Effective mass along ∇x from the ground state's density, in a tetragonal lattice with space group P4₂/nmc

In the infinite continuum, H = −∇² + (∇²√ρ)/√ρ has ground state √ρ, where

ρ = 1 − 0.15 C₁ + 0.3 C₂
C₁ = sin x sin z − sin y sin z
C₂ = cos 2x cos z − cos 2y cos z

The coordinates are the phases of the reciprocal basis vectors, in which ∇² = ∂x² + ∂y² + 0.75∂z². For small k along ∇x the lowest band is φ|k|². Bound φ = m/m*, which is also a mean-field condensate's superfluid fraction at this density.

Bounds are rounded outwards (lower ones down, upper ones up). Percentages come from the printed numbers.

For periodic u, the state √ρ exp(iκ(x + u)) has energy κ²J, where J = ⟨ρ|∇(x + u)|²⟩ is a mean over the cell. The best u is exact to order κ², so φ = min J. Subdividing the cell proves 0.38 ≤ ρ ≤ 1.62, so φ ≥ 0.38. By Cauchy–Schwarz, any conserved current also gives a lower bound. A uniform one gives φ ≥ 1/⟨1/ρ⟩ ≥ 0.93, and straight streamlines (Leggett) the mean of each line's harmonic mean, φ ≥ 0.96. At fixed x, ρ averages to 1, so no u(x) improves on φ ≤ 1.

Any u has a residual r = ∇·ρ∇(x + u), and correcting it would lower J by exactly ⟨r (−∇·ρ∇)⁻¹ r⟩. Replacing ρ there by its extremes puts the minimum between J − R/0.38 and J − R/1.62, where R = ⟨r (−∇²)⁻¹ r⟩. These 14 waves are needed, with −∇²f = tf:

wave | t | mean square
f₁ = cos x sin z | 1.75 | 1/4
f₂ = sin 2x cos z | 4.75 | 1/4
f₃ = cos x sin y | 2 | 1/4
f₄ = sin 2x | 4 | 1/2
f₅ = cos x sin 2z | 4 | 1/4
f₆ = cos x sin y cos 2z | 5 | 1/8
f₇ = sin 2x cos 2z | 7 | 1/4
f₈ = sin 2x cos 2y | 8 | 1/4
f₉ = sin 2x sin y sin 2z | 8 | 1/8
f₁₀ = cos x cos 2y sin 2z | 8 | 1/8
f₁₁ = sin 2x cos 2y cos 2z | 11 | 1/8
f₁₂ = cos 3x sin 2z | 12 | 1/4
f₁₃ = sin 4x | 16 | 1/2
f₁₄ = sin 4x cos 2z | 19 | 1/4

∇x·∇C₁ = f₁ and ∇x·∇C₂ = −2 f₂. So u = 0 has r = −0.15 f₁ − 0.6 f₂ and R = 0.15²×(1/4)/1.75 + 0.6²×(1/4)/4.75 ≈ 0.02216, giving 0.941 ≤ φ ≤ 0.987, which gains nothing from below. Next vary u in f₁ and f₂.

−∇·(C₁∇f₁) = −(1/2) f₃ + (1/2) f₄ + (5/4) f₆ − (7/8) f₇
−∇·(C₂∇f₁) = (1/8) f₅ − (5/4) f₁₀ + (9/8) f₁₂
−∇·(C₁∇f₂) = (7/8) f₅ − (11/4) f₉ − (15/8) f₁₂
−∇·(C₂∇f₂) = −2 f₈ − (11/4) f₁₁ + 2 f₁₃ + (19/8) f₁₄

With coefficients c₁ and c₂, J = 1 + 0.075 c₁ + 0.3 c₂ + 0.4375 c₁² + 1.1875 c₂². Near its minimum, u = −0.09 f₁ − 0.13 f₂ has J ≈ 0.97786 and
r = 0.0075 f₁ + 0.0175 f₂ + 0.00675 f₃ − 0.00675 f₄ − 0.0136875 f₅ − 0.016875 f₆ + 0.0118125 f₇ − 0.078 f₈ + 0.053625 f₉ − 0.03375 f₁₀ − 0.10725 f₁₁ + 0.0669375 f₁₂ + 0.078 f₁₃ + 0.092625 f₁₄.
Then R ≈ 0.000839 (its largest parts being 23% from f₁₃, 23% from f₈ and 16% from f₁₁), so 0.9756 ≤ φ ≤ 0.9774. The best u has the symmetry of ∇x·∇ρ, and all such waves up to a cutoff give:

symmetrized waves in u | J ≤ | φ ≥ | φ ≤ | width/(1 − φ) | time
6 with t ≤ 4.75 | 0.9779 | 0.9758 | 0.9774 | 7.0% | 1 ms
14 with t ≤ 8 | 0.9776 | 0.9762 | 0.9773 | 4.8% | 1 ms
31 with t ≤ 13.75 | 0.97735 | 0.97650 | 0.97715 | 2.8% | 1 ms
71 with t ≤ 23.75 | 0.976999 | 0.976957 | 0.976989 | 0.14% | 2 ms
159 with t ≤ 40.75 | 0.9769820 | 0.9769763 | 0.9769807 | 0.019% | 3 ms
350 with t ≤ 69.75 | 0.97697927 | 0.97697909 | 0.97697923 | 0.00061% | 9 ms

So 1.02356321 ≤ m*/m ≤ 1.02356336. Second order in ρ − 1 gives 1 − 0.02216, which is provably too high, by about 3.7% of 1 − φ. Along ∇z, φ lies in [0.9876, 0.9877], so that direction is lighter.

Changing the modulation gives:

ρ | second order | certified φ
1 − 0.075 C₁ + 0.15 C₂ | 0.9945 | [0.9944, 0.9945]
1 + 0.3 C₂ | 0.9811 | [0.9803, 0.9804]
1 − 0.15 C₁ | 0.9968 | [0.9967, 0.9968]